Five impenetrable particles of unequal masses

Point particles of masses 3, 2, 2, 3 and 3 keep that order in a hard box of length 1. H = −Σ(1/mᵢ)∂ᵢ², and ψ vanishes at every contact, so this is a billiard in a 5-simplex. Bound its ground energy E, in units of π².

Bounds are rounded outwards (lower ones down, upper ones up). Percentages come from the printed bounds.

Equal masses m are free fermions with E = 55/m, and adding mass lowers E, so 55/3 ≤ E ≤ 55/2.

Let s₀, …, s₅ be the gaps. Their product φ is positive, and its local energy Hφ/φ, whose minimum is a lower bound (Barta), is 2/(3s₀s₁) + 1/(s₁s₂) + 1/(s₂s₃) + 2/(3s₃s₄) + 2/(3s₄s₅). Apply AM–GM with the weights (8, 6, 7, 5, 8)/34. The resulting monomial is least at s = (8, 14, 13, 12, 13, 8)/68, so π²E ≥ 8×34³/(8¹⁶·12¹⁸·13²⁶·14²¹·15⁵·24¹⁶)^(1/34), or E ≥ 13.32.

Dropping the kinetic energy of every (k + 1)-th particle turns it into a wall that may stand anywhere. A block between walls costs e/length², and by Hölder the blocks together cost at least (Σ∛e)³. Unequal blocks are triangles and tetrahedra, certified by finite elements. Their e and all cube roots are rounded down.

k | frozen particles | blocks' masses and e | cost
1 | 1, 3, 5 | (2) 1/2; (3) 1/3 | (0.793 + 0.693)³ ≥ 3.281
1 | 2, 4 | (3) 1/3; (2) 1/2; (3) 1/3 | (0.693 + 0.793 + 0.693)³ ≥ 10.34
2 | 1, 4 | (2, 2) 5/2; (3) 1/3 | (1.357 + 0.693)³ ≥ 8.615
2 | 2, 5 | (3) 1/3; (2, 3) 2.062 | (0.693 + 1.272)³ ≥ 7.587
2 | 3 | (3, 2) 2.062; (3, 3) 5/3 | (1.272 + 1.185)³ ≥ 14.83
3 | 1, 5 | (2, 2, 3) 6.125 | (1.829)³ ≥ 6.118
3 | 2 | (3) 1/3; (2, 3, 3) 5.427 | (0.693 + 1.757)³ ≥ 14.70
3 | 3 | (3, 2) 2.062; (3, 3) 5/3 | (1.272 + 1.185)³ ≥ 14.83
3 | 4 | (3, 2, 2) 6.125; (3) 1/3 | (1.829 + 0.693)³ ≥ 16.04

Each particle moves in k of its k + 1 rows, so E ≥ 3.281 + 10.34 ≥ 13.62, E ≥ (8.615 + 7.587 + 14.83)/2 ≥ 15.51 and E ≥ (6.118 + 14.70 + 14.83 + 16.04)/3 ≥ 17.22. From above, try Πsᵃ, with a power a for each gap.

gap | adjacent Σ1/m | a | Σ(1/m)/(2a − 1) | mean s
s₀ | 1/3 | 5/4 | 2/9 | 3.5/23.5 = 0.149
s₁ | 1/3 + 1/2 = 5/6 | 3/2 | 5/12 | 4/23.5 = 0.170
s₂ | 1/2 + 1/2 = 1 | 7/4 | 2/5 | 4.5/23.5 = 0.191
s₃ | 1/2 + 1/3 = 5/6 | 3/2 | 5/12 | 4/23.5 = 0.170
s₄ | 1/3 + 1/3 = 2/3 | 3/2 | 1/3 | 4/23.5 = 0.170
s₅ | 1/3 | 5/4 | 2/9 | 3.5/23.5 = 0.149

With Σ(2a + 1) = 23.5 and the fourth column's sum, Dirichlet's integral gives π²E ≤ 22.5×21.5×(181/90)/4. A polynomial factor improves on it:

degree | terms | E ≤ | excess over 18.33 | time
0 | 1 | 24.65 | 34% | 5 ms
1 | 6 | 24.24 | 32% | 5 ms
2 | 21 | 22.86 | 25% | 6 ms
3 | 56 | 22.40 | 22% | 9 ms

So 18.33 ≤ E ≤ 22.40, where the lower bound is the equal-mass one, which no later step beats. The last trial state has the mean gaps (0.135, 0.182, 0.197, 0.183, 0.169, 0.134).